Bounds on He₄⁶⁺ (square, R = 0.8 bohr) carried over from other molecules

Two electrons move in the continuum around fixed nuclei: He(1), He(2), He(3) and He(4) go round a square of side R, where R = 0.8. In atomic units Ĥ = h₁ + h₂ + 1/r₁₂, with h = −∇²/2 − 2/r_He(1) − 2/r_He(2) − 2/r_He(3) − 2/r_He(4). Energies omit the nuclear repulsion, 4·4/0.8 + 2·4/1.1314 ≈ 27.071. The point group is D4h, with He(1) at (0.57, 0, 0), He(2) at (0, 0.57, 0), He(3) at (−0.57, 0, 0) and He(4) at (0, −0.57, 0). How well do certified results for other charges and sizes bound the energy E of its lowest singlet and triplet, with no new integral?

Bounds are rounded outwards (lower ones down, upper ones up), with L/κ and its weighted sum rounded down and the cost of missing charge up. Percentages come from the printed numbers.

Let another molecule have the certified lower bound L, and fit on some of these centres when enlarged κ times. Scaling gives κT − ΣZ/r + 1/r₁₂ ≥ L/κ with its charges Z, where T is the kinetic energy. Averaging over equivalent placings shares those charges out. From a library of solved molecules of comparable charge and size, a linear program picks some, with weights w that use no more repulsion than Ĥ has (Σw ≤ 1), and leave a share t = 1 − Σwκ ≥ 0 of T. If charges totalling z are missing once w is rounded down, they and tT are bounded like a hydrogenic atom, which costs z²/t for singlets and 5z²/(8t) for triplets. Then E is at least Σ wL/κ less that cost. Each row names a molecule, its charges and the centres that it is put on, and κ is the first two centres' distance here over that in the molecule (rounded up if irrational).

singlets of diatomics | L | κ | Z at He(1) | L/κ | w
Li₂⁴⁺ (3, 3) on He(1), He(3) | −13.512 | 1.131371/1.25 ≈ 0.9051 | 1.5 | −14.929 | 0.524
B₂⁸⁺ (5, 5) on He(1), He(3) | −32.327 | 1.131371/1.25 ≈ 0.9051 | 2.5 | −35.717 | 0.379
CB⁹⁺ (6, 5) on He(1), He(3) | −51.191 | 1.131371/0.6 ≈ 1.88562 | 2.75 | −27.149 | 0.096
weighted sum |  | 0.99832482 | 1.9975 | −23.9659 | 0.999

With z = 4·0.0025 and t = 0.00167518, E ≥ −23.9659 − 0.0597 = −24.0256.

singlets of up to three centres | L | κ | Z at He(1) | L/κ | w
He₂H³⁺ (2, 1, 2) on He(1), He(2), He(3) | −7.726 | 0.8/1.25 = 0.64 | 1.25 | −12.072 | 0.3125
Li₂He⁶⁺ (3, 2, 3) on He(1), He(2), He(3) | −17.577 | 0.8/1 = 0.8 | 2 | −21.972 | 0.375
Be₂Li⁹⁺ (4, 3, 4) on He(1), He(2), He(3) | −42.540 | 0.8/0.5 = 1.6 | 2.75 | −26.588 | 0.3125
weighted sum |  | 1 | 2 | −20.3208 | 1

No charge is missing, so E ≥ −20.3208.

singlets of up to four centres | L | κ | Z at He(1) | L/κ | w
He₂H₂⁴⁺ (2, 1, 2, 1) on He(1), He(2), He(3), He(4) | −12.549 | 0.8/0.8 = 1 | 1.5 | −12.549 | 2/3
Li₄¹⁰⁺ (3, 3, 3, 3) on He(1), He(2), He(3), He(4) | −32.230 | 0.8/0.8 = 1 | 3 | −32.230 | 1/3
weighted sum |  | 1 | 2 | −19.1094 | 1

No charge is missing, so E ≥ −19.1094. From above, the library's best singlet trial function for this shape, that of He₂H₂⁴⁺ (2, 1, 2, 1) on He(1), He(2), He(3), He(4), with κ = 1, has T ≤ 4.840, 1/r₁₂ ≤ 1.232 and Σ1/r ≥ 3.228 at He(1)/He(3) and 2.852 at He(2)/He(4), so E ≤ 4.840 + (1.232 − 4·3.228 − 4·2.852) ≤ −18.248.

triplets of diatomics | L | κ | Z at He(1) | L/κ | w
BeLi⁵⁺ (4, 3) on He(1), He(3) | −17.246 | 1.131371/1.25 ≈ 0.9051 | 1.75 | −19.055 | 0.58
Be₂⁶⁺ (4, 4) on He(1), He(3) | −22.842 | 1.131371/1 ≈ 1.13138 | 2 | −20.190 | 0.129
B₂⁸⁺ (5, 5) on He(1), He(3) | −34.001 | 1.131371/1 ≈ 1.13138 | 2.5 | −30.053 | 0.29
weighted sum |  | 0.99900622 | 1.998 | −22.3718 | 0.999

With z = 4·0.002 and t = 0.00099378, E ≥ −22.3718 − 0.0403 = −22.4121.

triplets of up to three centres | L | κ | Z at He(1) | L/κ | w
He₃⁴⁺ (2, 2, 2) on He(1), He(2), He(3) | −9.278 | 0.8/1.25 = 0.64 | 1.5 | −14.497 | 5/9
Li₃⁷⁺ (3, 3, 3) on He(1), He(2), He(3) | −21.798 | 0.8/0.8 = 1 | 2.25 | −21.798 | 1/9
Be₂Li⁹⁺ (4, 3, 4) on He(1), He(2), He(3) | −37.580 | 0.8/0.5 = 1.6 | 2.75 | −23.488 | 1/3
weighted sum |  | 1 | 2 | −18.3053 | 1

No charge is missing, so E ≥ −18.3053.

triplets of up to four centres | L | κ | Z at He(1) | L/κ | w
He₂H₂⁴⁺ (2, 1, 2, 1) on He(1), He(2), He(3), He(4) | −10.867 | 0.8/0.8 = 1 | 1.5 | −10.867 | 2/3
Li₄¹⁰⁺ (3, 3, 3, 3) on He(1), He(2), He(3), He(4) | −29.341 | 0.8/0.8 = 1 | 3 | −29.341 | 1/3
weighted sum |  | 1 | 2 | −17.0250 | 1

No charge is missing, so E ≥ −17.0250. From above, the library's best triplet trial function for this shape, that of He₂H₂⁴⁺ (2, 1, 2, 1) on He(1), He(2), He(3), He(4), with κ = 1, has T ≤ 6.326, 1/r₁₂ ≤ 0.842 and Σ1/r ≥ 3.265 at He(1)/He(3) and 2.485 at He(2)/He(4), so E ≤ 6.326 + (0.842 − 4·3.265 − 4·2.485) ≤ −15.832.

Solving this system directly shows the losses. In brackets is each bound's distance from the direct upper bound, relative to the ionization energy (the ion's ground energy, from a separate trial function, less this level's upper bound: −10.033 + 18.625 = 8.592 for ¹A₁g, −10.033 + 16.093 = 6.060 for ³Eu):

spin | direct enclosure | direct, without electron repulsion | carried lower bounds | carried upper bound
singlet | [−18.62507708, −18.62507047] | −20.068 (17%) | −24.0256 (63%), −20.3208 (20%), −19.1094 (5.6%) | −18.248 (4.4%)
triplet | [−16.0937873, −16.0936903] | −17.062 (16%) | −22.4121 (104%), −18.3053 (36%), −17.0250 (15%) | −15.832 (4.3%)

The carried bounds alone put the triplet at least 1.2230 above the singlet.